Sums of squares for a spin-½ chain with YXY, XZ, ZX and Z terms

Each site n ∈ ℤ has a spin ½, with Pauli matrices Xₙ, Yₙ, Zₙ, and

H = Σₙ [YₙXₙ₊₁Yₙ₊₂ − XₙZₙ₊₁ − ZₙXₙ₊₁ + 0.75 Zₙ].

Bound the ground-state energy per site, e, by writing H as a constant plus squares.

Bounds are rounded outwards (lower ones down, upper ones up). Gaps come from the printed numbers.

Term by term, e ≥ −3.75. Anticommuting terms do better, with a term shared among its translates where that helps: (Y₁X₂Y₃ − Z₁X₂ + 0.75Z₂)² = 2.5625 and (−0.5X₁Z₂ − 0.5X₂Z₃)² = 0.5, so e ≥ −√2.5625 − √0.5 ≥ −2.308.

A square A†A has a nonnegative mean, and a Pauli string's lies in [−1, 1]. Write ≃ for equality once summed over translates.
A = 3X₃ − 2Z₄ − 2iX₁Y₂ − 4iY₁Z₂ + 3iX₂Y₃ + 4Y₂Y₃ + 2iY₁X₃ has A†A = 62 + 24Z₂ − 16Z₁X₂ − 18X₂Z₃ − 16Z₂X₃ − 12X₃Z₄ + 32Y₁X₂Y₃ + 16Y₁Y₂Z₃ − 16Y₂Y₃Z₄ ≃ 62 + 24Z₁ − 30X₁Z₂ − 32Z₁X₂ + 32Y₁X₂Y₃.
The summand of H is then ≃ 0.03125 A†A − 1.9375 − 0.0625 X₁Z₂, so e ≥ −1.9375 − 0.0625 = −2.

Matrix-product states of bond dimension χ give e ≤ −1.726 (χ = 2), −1.758 (χ = 4) and −1.759 (χ = 8 to 32). The best product state found has −1.561, which puts the correlation energy at about 0.198. Gaps to −1.759 below are fractions of that.

A semidefinite program finds the best squares built from all strings, of limited length, in a window of sites, with leftover terms of H bounded by their size:

most factors | most sites spanned | window | strings | e ≥ | gap | time
1 | 1 | 4 | 13 | −3.107 | 681% | 0.02 s
1 | 1 | 12 | 37 | −3.105 | 680% | 0.02 s
2 | 2 | 4 | 40 | −1.844 | 43% | 0.03 s
2 | 2 | 10 | 112 | −1.795 | 18% | 0.3 s
2 | 3 | 6 | 100 | −1.784 | 13% | 0.2 s
3 | 3 | 4 | 112 | −1.823 | 32% | 0.1 s
3 | 3 | 6 | 208 | −1.774 | 7.6% | 2 s
2 | 3 | 10 | 184 | −1.772 | 6.6% | 2 s

So −1.772 ≤ e ≤ −1.759. The lower bound comes from the row (2, 3, 10), by a separate certificate that is not printed. The row (2, 3, 6) falls from −1.784 to −1.794 when the squares may not use Yₙ anywhere, −1.791 without Xₙ, −1.790 without Zₙ, −1.789 without XₙXₙ₊₁, −1.788 without YₙXₙ₊₁, −1.788 without XₙYₙ₊₁, −1.786 without YₙYₙ₊₁ and −1.785 without ZₙXₙ₊₁. Other strings, which it uses no more than these, were not tested.

uncertified mean | best row's optimum | trial state
YₙXₙ₊₁Yₙ₊₂ | −0.233 | −0.178
XₙZₙ₊₁ | 0.532 | 0.539
ZₙXₙ₊₁ | 0.532 | 0.539
Zₙ | −0.631 | −0.671